Relaxation rate of a birth–death process with saturating self-activation

A count n = 0, 1, 2, … rises by one at rate b(n) = 3 + 2n/(n + 3) (inflow + saturating self-activation) and falls by one at rate d(n) = n (decay). Bound the generator's gap Δ, with no cut-off on n.

Bounds are rounded outwards (lower ones down, upper ones up), and the constant B in Hardy's inequality is rounded up. Percentages come from the printed bounds.

For any observable f, the differences f(n+1) − f(n) decay under a tridiagonal matrix whose row n is −d(n), a(n) = b(n) + d(n+1), −b(n+1). Constants drop out, so its lowest level is Δ. A positive trial vector with successive ratios v(n) gives Chen's Barta-type bound Δ ≥ inf κ(n), κ = a(n) − d(n)/v(n−1) − b(n+1)v(n).
With v = 1, κ = (n² + 7n + 6)/[(n + 3)(n + 4)], and runs 0.5, 0.7, 0.8, 6/7, 25/28, 11/12, …. Its least value is at n = 0, so Δ ≥ 1/2.

From π(n+1)/π(n) = b(n)/d(n+1), the equilibrium π runs 0.027, 0.081, 0.142, 0.180, 0.180, 0.150, 0.106, 0.066, 0.036, 0.018, 0.0080, 0.0033, …, with median 4. Hardy's inequality gives Δ ≥ 1/(4B), where B is the largest product of a tail's probability and the resistance Σ1/(πb) between it and the median. From the unrounded π, the largest on each side are 0.2510 × 3.233 for n ≤ 2 and 0.2386 × 2.912 for n ≥ 6. So Δ ≥ 1/(4 × 0.812) ≥ 0.307.

To force κ ≥ x, take p(n) = b(n+1)v(n) from the pivots p(n) = a(n) − x − b(n)d(n)/p(n−1):
n | b | d | a | p at x = 0.86, rounded down | at 0.87, up
0 | 3 | 0 | 4 | 3.14 | 3.13
1 | 3.5 | 1 | 5.5 | 3.525 | 3.512
2 | 3.8 | 2 | 6.8 | 3.783 | 3.766
3 | 4 | 3 | 8 | 3.967 | 3.944
4 | 29/7 | 4 | 64/7 | 4.105 | 4.072
5 | 4.25 | 5 | 10.25 | 4.213 | 4.162
6 | 13/3 | 6 | 34/3 | 4.301 | 4.217
7 | 4.4 | 7 | 12.4 | 4.378 | 4.227
8 | 49/11 | 8 | 148/11 | 4.454 | 4.154
9 | 4.5 | 9 | 14.5 | 4.547 | 3.881
10 | 59/13 | 10 | 202/13 | – | 2.975
11 | 32/7 | 11 | 116/7 | – | −1.201
As p(9) ≥ b(10), continue with v = 1. Then κ(10 + j) − 0.86 ≥ (7j² + 189j + 974)/[50(j + 13)(j + 14)] ≥ 0, so Δ ≥ 0.86. The pivot −1.201 shows that a finite block has a level at or below 0.87, so Δ ≤ 0.87.

The same two tests, with x optimized:
pivots kept | tail v | Δ ≥ | Δ ≤ | width over the best upper bound | seconds
3 | 1 | 0.739 | 2.08 | 156% | 0.06
5 | 1 | 0.819 | 1.39 | 66% | 0.06
8 | 1 | 0.8559 | 0.981 | 15% | 0.08
10 | 1 | 0.8608 | 0.895 | 4.0% | 0.08
13 | 1 | 0.861930 | 0.8647 | 0.32% | 0.08
15 | 1 | 0.861983 | 0.86232 | 0.039% | 0.08
18 | 1 | 0.861988 | 0.861998 | 0.0012% | 0.08

So 0.861988 ≤ Δ ≤ 0.861998, a width of 0.0012% of the upper bound. Hardy reaches 36% of that bound, and v = 1 reaches 58%. The test function n has ⟨b⟩/Var n ≈ 4.06/4.69, about 1.00 times that bound (uncertified).